Testing whether energies add for a linear rotor in an axial field

(a) A linear rotor has H = L² + V with V = 10 cos θ − cos³θ, in units of its rotational constant. E₀ is its lowest energy. The ground state has no node, so work among functions of θ alone. Here ∇²ψ = ψ″ + ψ′ cot θ, with weight sin θ. With c = cos θ ∈ [−1, 1], V = 10c − c³. Let e₁ and e₂ be the corresponding energies with V replaced by V₁ = 10c and by V₂ = −c³. Prove or refute the claim E₀ ≥ e₁ + e₂.
(b) As in (a), with V = 10 cos θ − 4 cos³θ (which becomes 10c − 4c³) and V₂ = −4c³.
(c) As in (a), with V = 10 cos θ − 16 cos³θ (which becomes 10c − 16c³) and V₂ = −16c³.

Bounds are rounded outwards (lower ones down, upper ones up). Percentages and bounds on e₁ + e₂ come from the rounded numbers as printed.

(a) Adding the two Hamiltonians counts the kinetic energy twice, so the claim is not automatic. For real W(θ), integrating ‖ψ′ + Wψ‖² by parts gives H = A†A + U, with A = d/dθ + W and U = V + div W − W², where div W = W′ + W cot θ. As A†A ≥ 0, H ≥ inf U, and a number lies under U if the difference can be written with no negative term.

For V₁. Take ψ = 1 − 7c/2 + 3c², so that ψ′ = (7/2 − 6c) sin θ. Averaging over the normalized measure, ⟨cⁿ⁺²⟩/⟨cⁿ⟩ = (n + 1)/(n + 3) and odd moments vanish, so ⟨c²⟩ = 1/3 and ⟨c⁴⟩ = 1/5. Then
  norm = ⟨9c⁴ − 21c³ + 73c²/4 − 7c + 1⟩ = 9/5 + 73/12 + 1 = 533/60
  kinetic = ⟨−36c⁴ + 42c³ + 95c²/4 − 42c + 49/4⟩ = −36/5 + 95/12 + 49/4 = 389/30
  potential = ⟨90c⁵ − 210c⁴ + 365c³/2 − 70c² + 10c⟩ = −42 − 70/3 = −196/3
and e₁ ≤ (389/30 − 196/3)/(533/60) = −3142/533 < −5.89.

For V₂. Take ψ = 1 + c/4, so that ψ′ = −(1/4) sin θ. Averaging over the normalized measure, ⟨cⁿ⁺²⟩/⟨cⁿ⟩ = (n + 1)/(n + 3) and odd moments vanish, so ⟨c²⟩ = 1/3 and ⟨c⁴⟩ = 1/5. Then
  norm = ⟨c²/16 + c/2 + 1⟩ = 1/48 + 1 = 49/48
  kinetic = ⟨−c²/16 + 1/16⟩ = −1/48 + 1/16 = 1/24
  potential = ⟨−c⁵/16 − c⁴/2 − c³⟩ = −1/10
and e₂ ≤ (1/24 − 1/10)/(49/48) = −2/35 < −0.05.

For V. With W = a sin θ, U = −c³ + a²c² + (2a + 10)c − a², and inf U is largest near a = −1.77. For W = −(5/3) sin θ,
  div W = −10c/3 and W² = 25/9 − 25c²/9
  U = −c³ + 25c²/9 + 20c/3 − 25/9
  U + 35/6 = −c³ + 25c²/9 + 20c/3 + 55/18 = (c + 5/6)²(35/8 − c) + (5/72)(c + 1/2)² ≥ 0
so E₀ ≥ −35/6 > −5.84.

So e₁ + e₂ ≤ −5.94 < −5.84 ≤ E₀, and the claim is true here. Numerically (uncertified) e₁ ≈ −6.045, e₂ ≈ −0.061 and E₀ ≈ −5.501, so the sum is off by 17% of the zero-point energy (3.50).

(b) For V₁. Take ψ = 1 − 4c + 4c², so that ψ′ = (4 − 8c) sin θ. Averaging over the normalized measure, ⟨cⁿ⁺²⟩/⟨cⁿ⟩ = (n + 1)/(n + 3) and odd moments vanish, so ⟨c²⟩ = 1/3 and ⟨c⁴⟩ = 1/5. Then
  norm = ⟨16c⁴ − 32c³ + 24c² − 8c + 1⟩ = 16/5 + 8 + 1 = 61/5
  kinetic = ⟨−64c⁴ + 64c³ + 48c² − 64c + 16⟩ = −64/5 + 16 + 16 = 96/5
  potential = ⟨160c⁵ − 320c⁴ + 240c³ − 80c² + 10c⟩ = −64 − 80/3 = −272/3
and e₁ ≤ (96/5 − 272/3)/(61/5) = −1072/183 < −5.85.

For V₂. Take ψ = 1 + c, so that ψ′ = −sin θ. Averaging over the normalized measure, ⟨cⁿ⁺²⟩/⟨cⁿ⟩ = (n + 1)/(n + 3) and odd moments vanish, so ⟨c²⟩ = 1/3 and ⟨c⁴⟩ = 1/5. Then
  norm = ⟨c² + 2c + 1⟩ = 1/3 + 1 = 4/3
  kinetic = ⟨−c² + 1⟩ = −1/3 + 1 = 2/3
  potential = ⟨−4c⁵ − 8c⁴ − 4c³⟩ = −8/5
and e₂ ≤ (2/3 − 8/5)/(4/3) = −7/10 = −0.7.

For V. With W = a sin θ, U = −4c³ + a²c² + (2a + 10)c − a², and inf U is largest near a = −1.24. For W = −sin θ,
  div W = −2c and W² = 1 − c²
  U = −4c³ + c² + 8c − 1
  U + 155/32 = −4c³ + c² + 8c + 123/32 = (c + 3/4)²(41/6 − 4c) + c²/6 ≥ 0
so E₀ ≥ −155/32 > −4.85.

So e₁ + e₂ ≤ −6.55 < −4.85 ≤ E₀, and the claim is true here. Numerically (uncertified) e₁ ≈ −6.045, e₂ ≈ −0.863 and E₀ ≈ −3.997, so the sum is off by 139% of the zero-point energy (2.09).

(c) For V₁. Take ψ = 1 − 2c, so that ψ′ = 2 sin θ. Averaging over the normalized measure, ⟨cⁿ⁺²⟩/⟨cⁿ⟩ = (n + 1)/(n + 3) and odd moments vanish, so ⟨c²⟩ = 1/3. Then
  norm = ⟨4c² − 4c + 1⟩ = 4/3 + 1 = 7/3
  kinetic = ⟨−4c² + 4⟩ = −4/3 + 4 = 8/3
  potential = ⟨40c³ − 40c² + 10c⟩ = −40/3
and e₁ ≤ (8/3 − 40/3)/(7/3) = −32/7 < −4.57.

For V₂. Take ψ = 1 + 3c/2, so that ψ′ = −(3/2) sin θ. Averaging over the normalized measure, ⟨cⁿ⁺²⟩/⟨cⁿ⟩ = (n + 1)/(n + 3) and odd moments vanish, so ⟨c²⟩ = 1/3 and ⟨c⁴⟩ = 1/5. Then
  norm = ⟨9c²/4 + 3c + 1⟩ = 3/4 + 1 = 7/4
  kinetic = ⟨−9c²/4 + 9/4⟩ = −3/4 + 9/4 = 3/2
  potential = ⟨−36c⁵ − 48c⁴ − 16c³⟩ = −48/5
and e₂ ≤ (3/2 − 48/5)/(7/4) = −162/35 < −4.62.

For V. With W = ac² sin θ, U = a²c⁶ − a²c⁴ + (4a − 16)c³ + (10 − 2a)c, and inf U is largest near a = 2.22. For W = 3c² sin θ,
  div W = 12c³ − 6c and W² = 9c⁴ − 9c⁶
  U = 9c⁶ − 9c⁴ − 4c³ + 4c
  U + 11/4 = 9c⁶ − 9c⁴ − 4c³ + 4c + 11/4 = (c + 3/4)²[(c − 3/4)²(9c² + 9/8) + (1067/256 − 4c)] + c²/4 + (203/4096 − c/512) ≥ 0
so E₀ ≥ −11/4 = −2.75.

So e₁ + e₂ ≤ −9.19 < −2.75 ≤ E₀, and the claim is true here. Numerically (uncertified) e₁ ≈ −6.045, e₂ ≈ −7.847 and E₀ ≈ −0.494, so the sum is off by 243% of the zero-point energy (5.51).